Sturmian bounds for H₅⁴⁺ as an uneven chain

Nuclei 1–5, each of charge 1, are fixed on the z axis at 0, 1.2, 3.6, 4.8 and 7.2. An electron in ℝ³, at distances r₁, …, r₅ from them, has H = −½Δ − 1/r₁ − … − 1/r₅ in atomic units. We enclose its ground energy E.

Bounds are rounded outwards (lower ones down, upper ones up), and the ratios Mv/v up for E's lower bound and down for its upper one. Gaps and percentages of −E come from the printed bounds.

The point group is C∞v, and no two sites are equivalent. The table gives the distances Rᵢⱼ, the potential of the other charges Zⱼ, and ⟨H⟩ (rounded up) in each nucleus's own 1s orbital. Distances, overlaps and matrices are shown rounded, but used unrounded.
site | to 1 | to 2 | to 3 | to 4 | to 5 | Σ Zⱼ/Rᵢⱼ | 1s energy
1 | 0 | 1.2 | 3.6 | 4.8 | 7.2 | 1.46 | −1.79
2 | 1.2 | 0 | 2.4 | 3.6 | 6 | 1.69 | −2.01
3 | 3.6 | 2.4 | 0 | 1.2 | 3.6 | 1.81 | −2.12
4 | 4.8 | 3.6 | 1.2 | 0 | 2.4 | 1.74 | −2.05
5 | 7.2 | 6 | 3.6 | 2.4 | 0 | 1.00 | −1.48
Site 3 gives E ≤ −2.12, and merging all 5 units of charge gives E ≥ −12.5.

In the inner product of −½Δ + k²/2, k/rᵢ = Σₙ Pᵢₙ/n, where Pᵢₙ projects on the n² Sturmians of shell n about site i (hydrogen orbitals, all with exponent k). So H ≥ −k²/2 exactly when K = Σ ZᵢPᵢₙ/n is at most k (Birman–Schwinger). Past shell N, replacing 1/n by 1/(N+1) raises K and gives a lower bound on E, while replacing it by 0 gives an upper bound. As Σₙ Pᵢₙ = 1, either leaves a finite matrix.

For N = 1, K ≤ 2.5 + ½Σ ZᵢPᵢ₁, and that sum's nonzero eigenvalues are those of Mᵢⱼ = S(Rᵢⱼ)Zⱼ, with the overlap S(R) = (1+kR)e^(−kR). For a positive v, the top one lies between the least and greatest (Mv)ᵢ/vᵢ (Collatz–Wielandt). At k = 3.1, S(1.2) = 0.114, S(2.4) = 0.0050 and the rest are under 0.0005. Here are M and a v:
M | 1 | 2 | 3 | 4 | 5 | v | Mv/v
1 | 1 | 0.114 | <0.001 | <0.001 | <0.001 | 1 | 1.115
2 | 0.114 | 1 | 0.005 | <0.001 | <0.001 | 1 | 1.120
3 | <0.001 | 0.005 | 1 | 0.114 | <0.001 | 1 | 1.120
4 | <0.001 | <0.001 | 0.114 | 1 | 0.005 | 1 | 1.120
5 | <0.001 | <0.001 | <0.001 | 0.005 | 1 | 1 | 1.006
So K ≤ 2.5 + 1.120/2 ≤ 3.1, and E ≥ −4.805.
For the upper bound, K ≥ Σ ZᵢPᵢ₁. At k = 1.52, S(1.2) = 0.456, S(2.4) = 0.121, S(3.6) = 0.027, S(4.8) = 0.0056, S(6) = 0.0011 and the rest are under 0.0005. Here are M and a v:
M | 1 | 2 | 3 | 4 | 5 | v | Mv/v
1 | 1 | 0.456 | 0.027 | 0.006 | <0.001 | 6 | 1.574
2 | 0.456 | 1 | 0.121 | 0.027 | 0.001 | 7 | 1.556
3 | 0.027 | 0.121 | 1 | 0.456 | 0.027 | 8 | 1.531
4 | 0.006 | 0.027 | 0.456 | 1 | 0.121 | 7 | 1.587
5 | <0.001 | 0.001 | 0.027 | 0.121 | 1 | 2 | 1.536
So K reaches 1.531 ≥ 1.52, and E ≤ −1.1552.

More shells, with k tuned, give these bounds in interval arithmetic. Only functions invariant under C∞v are needed, as the ground state is positive.
N | functions | tail 5/(N+1) | lower | upper | gap/(−E) | time
1 | 5 | 5/2 | −4.69 | −1.19 | 152% | 30 ms
2 | 15 | 5/3 | −3.17 | −1.50 | 72% | 20 ms
3 | 30 | 5/4 | −2.67 | −1.77 | 39% | 20 ms
4 | 50 | 1 | −2.46 | −1.96 | 22% | 30 ms
6 | 105 | 5/7 | −2.35 | −2.20 | 6.5% | 40 ms
8 | 180 | 5/9 | −2.320 | −2.272 | 2.1% | 50 ms
12 | 390 | 5/13 | −2.310 | −2.297 | 0.56% | 0.1 s
16 | 680 | 5/17 | −2.3073 | −2.3019 | 0.23% | 0.5 s
20 | 1050 | 5/21 | −2.3064 | −2.3035 | 0.13% | 0.8 s
From N = 12 to 20 the gap falls like N^−2.9. The upper bound passes site 3's −2.12 by N = 6. An uncertified Ritz calculation in 251 Gaussians gives −2.3053.

A cut only misprices the weight beyond it. Here, uncertified, are the N = 20 trial state's weights ⟨Pᵢₙ⟩ in percent, the Gaussians' ⟨1/rᵢ⟩ = −∂E/∂Zᵢ, and the same derivative of the N = 2 lower bound.
site | n=1 | 2 | 3 | 4 | 5 | 6 | 7 | 8 | n>8 | ⟨1/rᵢ⟩ | at N=2
1 | 2.9 | 4.8 | 7.0 | 10.6 | 18.5 | 22.0 | 13.7 | 6.9 | 13.6 | 0.314 | 1.11
2 | 8.9 | 7.9 | 16.8 | 25.1 | 21.1 | 8.6 | 4.3 | 2.3 | 5.0 | 0.460 | 1.15
3 | 55.2 | 28.0 | 10.0 | 2.3 | 2.7 | 0.3 | 0.5 | 0.3 | 0.7 | 1.07 | 1.24
4 | 43.7 | 31.3 | 13.8 | 3.6 | 2.3 | 2.1 | 1.1 | 0.6 | 1.5 | 0.958 | 1.21
5 | 0.5 | 2.6 | 11.1 | 24.3 | 25.7 | 14.8 | 7.0 | 3.9 | 10.1 | 0.311 | 0.723
So ⟨−½Δ⟩ ≈ −2.305 + 0.314 + 0.460 + 1.07 + 0.958 + 0.311 ≈ 0.81. Cutting only some sites from 16 shells to 2 drops the lower bound from −2.308 to −2.567 for {1} (11% of −E), −2.537 for {5} (9.9%), −2.474 for {2} (7.2%), −2.404 for {4} (4.2%) and −2.340 for {3} (1.4%).

Changing the charge of {5}, at N = 16:
charge | E
0.25 | [−2.0950, −2.0907]
0.5 | [−2.1608, −2.1560]
0.75 | [−2.2317, −2.2266]
1 | [−2.3073, −2.3019]
1.25 | [−2.3877, −2.3821]
1.5 | [−2.4768, −2.4700]
E is concave in it, with slope −⟨1/r₅⟩. So the chords from 1 to 0.5 and 1.25 prove 0.28 ≤ ⟨1/r₅⟩ ≤ 0.344.